Where Temple's bound loses for ¹Σ⁺, ³Σ⁺ and ³Π in NB¹⁰⁺ at R = 1.25 bohr

Two electrons move in the continuum around fixed nuclei: N and B are a distance R apart, where R = 1.25. In atomic units Ĥ = h₁ + h₂ + 1/r₁₂, with h = −∇²/2 − 7/r_N − 5/r_B. Energies omit the nuclear repulsion, 35/1.25 = 28. The point group is C∞v, of whose rotations about the z axis only multiples of 45° are used to sort the states. In each of the sectors ¹Σ⁺ (totally symmetric), ³Σ⁺ and ³Π (transforming like x), the levels are E₀ ≤ E₁ ≤ …, with each multiplet counted once. How is a trial function's residual spread over kinetic energy, and what does weighting it gain?

Bounds are rounded outwards (lower ones and ρ down, upper ones up), and gaps and percentages come from the printed numbers. Gaps, w and w·m are rounded up, and shares of ‖r‖² down.

Certified lower bounds on the levels of h include −28.527 (1σ), −18.209 (2σ), −11.107 (3σ), −10.090 (1π), −9.120 (4σ), −7.770 (2π) and −5.339 (3π). Their sums bound the levels of Ĥ, as the repulsion is positive. Bazley's projection, 1/r₁₂ ≥ (Q r₁₂ Q)⁻¹ with Q spanned by the pairs of 39 orbitals, restores part of it:

sector | some low configurations without repulsion | Bazley's E₀ ≥ | Bazley's E₁ ≥
¹Σ⁺ | (1σ)² −57.054, 1σ 2σ −46.736, 1σ 3σ −39.634 | −53.273 | −45.904
³Σ⁺ | 1σ 2σ −46.736, 1σ 3σ −39.634, 1σ 4σ −37.647 | −45.908 | −38.220
³Π | 1σ 1π −38.617, 1σ 2π −36.297, 1σ 3π −33.866 | −37.203 | −35.354

For a normalized ψ of K symmetrized correlated Gaussians, λ = ⟨Ĥ⟩ is an upper bound and r = (Ĥ − λ)ψ is the residual. If λ < ρ ≤ E₁, then (Ĥ − E₀)(Ĥ − ρ) ≥ 0, which gives Temple's E₀ ≥ λ − ‖r‖²/(ρ − λ). Even with half its kinetic energy, h is certified to stay above −60. So with T the electrons' kinetic energy and any s > 0, Ĥ + c ≥ (T + s)/2 for c = 120 + s/2. Dividing the product by Ĥ + c discounts the residual's short wavelengths, and gives the weighted bound E₀ ≥ λ − μ(ρ + c)/(ρ − λ) for a certified μ ≥ 2⟨r|(T + s)⁻¹|r⟩. Both norms are rounded up far enough to cover the rounding of λ.

Both norms come from m(t) = ⟨r|exp(−tT)|r⟩, in which kinetic energies above about 1/t are damped: ‖r‖² = m(0), and μ must be at least 2∫exp(−st)m(t)dt over t > 0. That integrand is convex, so trapezoids overestimate it, and any μ ≥ Σ w·m will do. The weight w is exp(−st) times the lengths of the intervals beside t, with 2/s for the unbounded one. Each sector's first table has m for several bases, and that sum for the largest, all rounded up. Its second compares some smaller bases' gaps with their error, estimated by the height δ of their λ above the best one.

¹Σ⁺ has ρ = −45.91, s = 20 and c = 130:

t | m, K = 8 | m, K = 32 | m, K = 128 | w | w·m
0 | 272 | 59.8 | 12.4 | 1.00×10⁻⁸ | 1.24×10⁻⁷
1×10⁻⁸ | not computed | not computed | 5.11 | 5.00×10⁻⁸ | 2.56×10⁻⁷
5×10⁻⁸ | not computed | not computed | 1.48 | 1.90×10⁻⁷ | 2.82×10⁻⁷
2×10⁻⁷ | not computed | not computed | 0.253 | 9.50×10⁻⁷ | 2.41×10⁻⁷
1×10⁻⁶ | not computed | 9.61 | 0.0431 | 4.80×10⁻⁶ | 2.07×10⁻⁷
5×10⁻⁶ | not computed | 2.27 | 0.0120 | 1.90×10⁻⁵ | 2.28×10⁻⁷
2×10⁻⁵ | 55.0 | 0.771 | 0.00399 | 9.50×10⁻⁵ | 3.80×10⁻⁷
0.0001 | 18.1 | 0.223 | 0.00112 | 0.000480 | 5.38×10⁻⁷
0.0005 | 5.86 | 0.0598 | 0.000294 | 0.00189 | 5.56×10⁻⁷
0.002 | 1.73 | 0.0175 | 7.17×10⁻⁵ | 0.00913 | 6.55×10⁻⁷
0.01 | 0.231 | 0.00339 | 9.11×10⁻⁶ | 0.0393 | 3.59×10⁻⁷
0.05 | 0.0266 | 0.000453 | 7.51×10⁻⁷ | 0.0516 | 3.88×10⁻⁸

The sum is at most 3.87×10⁻⁶. With μ = 3.87×10⁻⁶ and λ = −52.8086760 the gap is 3.87×10⁻⁶·84.09/6.8986760 ≤ 0.0000472, against Temple's 12.4/6.8986760 ≤ 1.80. So E₀ ∈ [−52.8087232, −52.8086760].

K | λ | δ | ‖r‖² | μ | Temple gap/δ | weighted gap/δ
2 | −51.770 | 1.04 | 1190 | 2.31 | 195 | 32
4 | −52.555 | 0.254 | 810 | 0.605 | 480 | 30
8 | −52.785 | 0.0237 | 272 | 0.0568 | 1669 | 29
16 | −52.8054 | 0.00328 | 169 | 0.00804 | 7472 | 30
32 | −52.80837 | 0.000306 | 59.8 | 0.000759 | 28329 | 30

³Σ⁺ has ρ = −38.22, s = 50 and c = 145:

t | m, K = 8 | m, K = 32 | m, K = 128 | w | w·m
0 | 421 | 80.3 | 11.9 | 2.00×10⁻⁷ | 2.38×10⁻⁶
2×10⁻⁷ | not computed | not computed | 0.884 | 1.00×10⁻⁶ | 8.84×10⁻⁷
1×10⁻⁶ | not computed | not computed | 0.206 | 4.80×10⁻⁶ | 9.89×10⁻⁷
5×10⁻⁶ | not computed | 14.3 | 0.0584 | 1.90×10⁻⁵ | 1.11×10⁻⁶
2×10⁻⁵ | 230 | 4.71 | 0.0205 | 9.50×10⁻⁵ | 1.95×10⁻⁶
0.0001 | 104 | 1.18 | 0.00531 | 0.000478 | 2.54×10⁻⁶
0.0005 | 27.4 | 0.258 | 0.00116 | 0.00186 | 2.16×10⁻⁶
0.002 | 7.88 | 0.0660 | 0.000303 | 0.00860 | 2.61×10⁻⁶
0.01 | 1.15 | 0.0132 | 5.77×10⁻⁵ | 0.0292 | 1.69×10⁻⁶

The sum is at most 1.64×10⁻⁵. With μ = 1.64×10⁻⁵ and λ = −45.864674 the gap is 1.64×10⁻⁵·106.78/7.644674 ≤ 0.000230, against Temple's 11.9/7.644674 ≤ 1.56. So E₀ ∈ [−45.864904, −45.864674].

K | λ | δ | ‖r‖² | μ | Temple gap/δ | weighted gap/δ
2 | −43.258 | 2.61 | 866 | 3.39 | 66 | 28
4 | −45.190 | 0.675 | 666 | 1.08 | 142 | 25
8 | −45.734 | 0.131 | 421 | 0.233 | 428 | 25
16 | −45.849 | 0.0157 | 197 | 0.0331 | 1645 | 30
32 | −45.8632 | 0.00147 | 80.3 | 0.00313 | 7147 | 30

³Π has ρ = −35.36, s = 50 and c = 145 (its Gaussians also reach ³Φ, which Bazley's bound puts above −31.894):

t | m, K = 16 | m, K = 64 | m, K = 256 | w | w·m
0 | 150 | 24.9 | 12.4 | 2.00×10⁻⁷ | 2.48×10⁻⁶
2×10⁻⁷ | not computed | not computed | 1.38 | 1.00×10⁻⁶ | 1.38×10⁻⁶
1×10⁻⁶ | not computed | 3.91 | 0.201 | 4.80×10⁻⁶ | 9.65×10⁻⁷
5×10⁻⁶ | not computed | 1.52 | 0.0588 | 1.90×10⁻⁵ | 1.12×10⁻⁶
2×10⁻⁵ | 30.7 | 0.558 | 0.0273 | 9.50×10⁻⁵ | 2.60×10⁻⁶
0.0001 | 9.94 | 0.196 | 0.0103 | 0.000478 | 4.93×10⁻⁶
0.0005 | 3.17 | 0.0608 | 0.00335 | 0.00186 | 6.24×10⁻⁶
0.002 | 0.995 | 0.0200 | 0.00115 | 0.00860 | 9.89×10⁻⁶
0.01 | 0.221 | 0.00370 | 0.000245 | 0.0292 | 7.16×10⁻⁶

The sum is at most 3.68×10⁻⁵. With μ = 3.68×10⁻⁵ and λ = −37.15207 the gap is 3.68×10⁻⁵·109.64/1.79207 ≤ 0.00226, against Temple's 12.4/1.79207 ≤ 6.92. So E₀ ∈ [−37.15433, −37.15207].

K | λ | δ | ‖r‖² | μ | Temple gap/δ | weighted gap/δ
2 | −35.979 | 1.17 | 678 | 1.52 | 936 | 230
4 | −36.764 | 0.388 | 492 | 0.468 | 903 | 94
8 | −37.036 | 0.116 | 308 | 0.169 | 1584 | 95
16 | −37.134 | 0.0181 | 150 | 0.0317 | 4672 | 108

At most 2.72 m(t) of ‖r‖² can lie at kinetic energies T < 1/t, so the rest lies higher. That share is shown for the largest basis, using a lower bound on its ‖r‖². The table also gives the factors by which the error and the two norms fall as K grows, and the enclosure's width relative to the ionization energy (the ion's ground energy, from a separate trial function, less this level's upper bound: −28.510 + 52.808 = 24.298 for ¹Σ⁺, −28.510 + 45.864 = 17.354 for ³Σ⁺, −28.510 + 37.152 = 8.642 for ³Π).

sector | share of ‖r‖² | K | δ falls by | μ by | ‖r‖² by | width | seconds for the largest basis
¹Σ⁺ | 1 − 2.72·0.253/12.3 ≥ 94% at T > 5000000 | 8 → 32 | 77 | 75 | 4.5 | 0.00019% | 10
³Σ⁺ | 1 − 2.72·0.884/11.8 ≥ 79% at T > 5000000 | 8 → 32 | 89 | 74 | 5.2 | 0.0013% | 9.0
³Π | 1 − 2.72·0.201/12.3 ≥ 95% at T > 1000000 | 4 → 16 | 21 | 15 | 3.3 | 0.026% | 56